Anticommuting sets for an Ising–XXZ model on a star with six arms

Each site has a spin ½ with Pauli matrices X, Y, Z, and a string is a product of these. Enclose the lowest eigenvalue E₀ of
  (a) H = −2Z₁Z₂ − 2Z₁Z₃ − 2Z₁Z₄ − Z₁Z₅ − 2Z₁Z₆ − 2Z₁Z₇ + 3X₁X₃ + 3Y₁Y₃
  (b) H = −3Z₁Z₂ − 3Z₁Z₃ − Z₁Z₄ − 3Z₁Z₅ − 3Z₁Z₆ − 4Z₁Z₇ + 2X₁X₄ + 2Y₁Y₄
  (c) H = −Z₁Z₂ − Z₁Z₃ − Z₁Z₄ − Z₁Z₅ − Z₁Z₆ − Z₁Z₇ + X₁X₇ + Y₁Y₇

Bounds are rounded outwards (lower ones down, upper ones up). Percentages come from the rounded numbers as printed.

(a) Giving each term its own lowest eigenvalue, E₀ ≥ −17. These terms anticommute:
  Z₁Z₂ with X₁X₃, Y₁Y₃
  Z₁Z₄ with X₁X₃, Y₁Y₃
  Z₁Z₅ with X₁X₃, Y₁Y₃
  Z₁Z₆ with X₁X₃, Y₁Y₃
  Z₁Z₇ with X₁X₃, Y₁Y₃
A sum Σ aP of mutually anticommuting strings squares to Σ a², so it is at least −√(Σ a²). Splitting the terms into such groups,
  3X₁X₃ − 2Z₁Z₄ ≥ −√(9 + 4) = −√13
  3Y₁Y₃ − 2Z₁Z₆ ≥ −√(9 + 4) = −√13
  −2Z₁Z₂ − 2Z₁Z₃ − Z₁Z₅ − 2Z₁Z₇ ≥ −7 (term by term)
and E₀ ≥ −7 − 2√13 ≥ −14.2112.

Putting a = ⟨P⟩ gives Σ⟨P⟩² ≤ 1 on any such set. These inequalities can be added with weights, even where the sets overlap. The weighted sets
  4 × {Z₁Z₂, X₁X₃}
  3 × {Z₁Z₃}
  4 × {Z₁Z₄, Y₁Y₃}
  2 × {Z₁Z₅, Y₁Y₃}
  4 × {Z₁Z₆, X₁X₃}
  1 × {Z₁Z₇, X₁X₃}
  3 × {Z₁Z₇, Y₁Y₃}
add up to 4⟨Z₁Z₂⟩² + 3⟨Z₁Z₃⟩² + 4⟨Z₁Z₄⟩² + 2⟨Z₁Z₅⟩² + 4⟨Z₁Z₆⟩² + 4⟨Z₁Z₇⟩² + 9⟨X₁X₃⟩² + 9⟨Y₁Y₃⟩² ≤ 21. By Cauchy–Schwarz, with each squared coupling divided by its coefficient in that sum,
  ⟨H⟩² ≤ 21·(4/4 + 4/3 + 4/4 + 1/2 + 4/4 + 4/4 + 9/9 + 9/9) = 329/2,
so E₀ ≥ −√658/2 ≥ −12.8258.

For an upper bound, take these blocks side by side (unnormalized, with Z = 1 on ↑):
  |↑↑↑⟩ on sites 1, 3 and 7, with ⟨Z₁⟩ = ⟨Z₁Z₃⟩ = ⟨Z₁Z₇⟩ = 1, ⟨X₁X₃⟩ = ⟨Y₁Y₃⟩ = 0
  |↑⟩ on site 2, with ⟨Z₂⟩ = 1
  |↑⟩ on site 4, with ⟨Z₄⟩ = 1
  |↑⟩ on site 5, with ⟨Z₅⟩ = 1
  |↑⟩ on site 6, with ⟨Z₆⟩ = 1
A term's mean is the product of its parts' means in the blocks. This gives ⟨H⟩ = −2 − 2 − 2 − 1 − 2 − 2 = −11.

Hence −12.8258 ≤ E₀ ≤ −11, a gap of 17% of the trial energy's depth below the spectrum's mean (at 0). Numerically (uncertified) E₀ ≈ −11.0000, so the lower bound has all of the slack.

(b) Term by term, E₀ ≥ −21. These terms anticommute:
  Z₁Z₂ with X₁X₄, Y₁Y₄
  Z₁Z₃ with X₁X₄, Y₁Y₄
  Z₁Z₅ with X₁X₄, Y₁Y₄
  Z₁Z₆ with X₁X₄, Y₁Y₄
  Z₁Z₇ with X₁X₄, Y₁Y₄
Grouping the terms,
  2X₁X₄ − 3Z₁Z₅ ≥ −√(4 + 9) = −√13
  2Y₁Y₄ − 4Z₁Z₇ ≥ −√(4 + 16) = −2√5
  −3Z₁Z₂ − 3Z₁Z₃ − Z₁Z₄ − 3Z₁Z₆ ≥ −10 (term by term)
and E₀ ≥ −10 − 2√5 − √13 ≥ −18.0777.

The weighted sets
  3 × {Z₁Z₂, X₁X₄}
  3 × {Z₁Z₃, X₁X₄}
  1 × {Z₁Z₄}
  3 × {Z₁Z₅, Y₁Y₄}
  2 × {Z₁Z₆, X₁X₄}
  1 × {Z₁Z₆, Y₁Y₄}
  4 × {Z₁Z₇, Y₁Y₄}
add up to 3⟨Z₁Z₂⟩² + 3⟨Z₁Z₃⟩² + ⟨Z₁Z₄⟩² + 3⟨Z₁Z₅⟩² + 3⟨Z₁Z₆⟩² + 4⟨Z₁Z₇⟩² + 8⟨X₁X₄⟩² + 8⟨Y₁Y₄⟩² ≤ 17. By Cauchy–Schwarz,
  ⟨H⟩² ≤ 17·(9/3 + 9/3 + 1 + 9/3 + 9/3 + 16/4 + 4/8 + 4/8) = 306,
so E₀ ≥ −3√34 ≥ −17.4929.

For an upper bound, take the uniform mixture with Z₁Z₂ = Z₁Z₃ = Z₁Z₄ = Z₁Z₅ = Z₁Z₆ = Z₁Z₇ = 1. Only products of the fixed strings have nonzero means, so ⟨X₁X₄⟩ = ⟨Y₁Y₄⟩ = 0. This gives ⟨H⟩ = −3 − 3 − 1 − 3 − 3 − 4 = −17.

Hence −17.4929 ≤ E₀ ≤ −17, a gap of 2.9% of the trial energy's depth below the spectrum's mean (at 0). Numerically E₀ ≈ −17.0000, so the lower bound has all of the slack.

(c) Term by term, E₀ ≥ −8. These terms anticommute:
  Z₁Z₂ with X₁X₇, Y₁Y₇
  Z₁Z₃ with X₁X₇, Y₁Y₇
  Z₁Z₄ with X₁X₇, Y₁Y₇
  Z₁Z₅ with X₁X₇, Y₁Y₇
  Z₁Z₆ with X₁X₇, Y₁Y₇
Grouping the terms,
  −Z₁Z₅ + X₁X₇ ≥ −√(1 + 1) = −√2
  −Z₁Z₆ + Y₁Y₇ ≥ −√(1 + 1) = −√2
  −Z₁Z₂ − Z₁Z₃ − Z₁Z₄ − Z₁Z₇ ≥ −4 (term by term)
and E₀ ≥ −4 − 2√2 ≥ −6.8285.

The weighted sets
  2 × {Z₁Z₂, X₁X₇}
  1 × {Z₁Z₄, X₁X₇}
  2 × {Z₁Z₆, X₁X₇}
  2 × {Z₁Z₇}
  2 × {Z₁Z₃, Y₁Y₇}
  1 × {Z₁Z₄, Y₁Y₇}
  2 × {Z₁Z₅, Y₁Y₇}
add up to 2⟨Z₁Z₂⟩² + 2⟨Z₁Z₃⟩² + 2⟨Z₁Z₄⟩² + 2⟨Z₁Z₅⟩² + 2⟨Z₁Z₆⟩² + 2⟨Z₁Z₇⟩² + 5⟨X₁X₇⟩² + 5⟨Y₁Y₇⟩² ≤ 12. By Cauchy–Schwarz,
  ⟨H⟩² ≤ 12·(1/2 + 1/2 + 1/2 + 1/2 + 1/2 + 1/2 + 1/5 + 1/5) = 204/5,
so E₀ ≥ −6.3875.

For an upper bound, take the uniform mixture with Z₁Z₂ = Z₁Z₃ = Z₁Z₄ = Z₁Z₅ = Z₁Z₆ = Z₁Z₇ = 1. Then ⟨X₁X₇⟩ = ⟨Y₁Y₇⟩ = 0. This gives ⟨H⟩ = −1 − 1 − 1 − 1 − 1 − 1 = −6.

Hence −6.3875 ≤ E₀ ≤ −6, a gap of 6.5% of the trial energy's depth below the spectrum's mean (at 0). Numerically E₀ ≈ −6.0000, so the lower bound has all of the slack.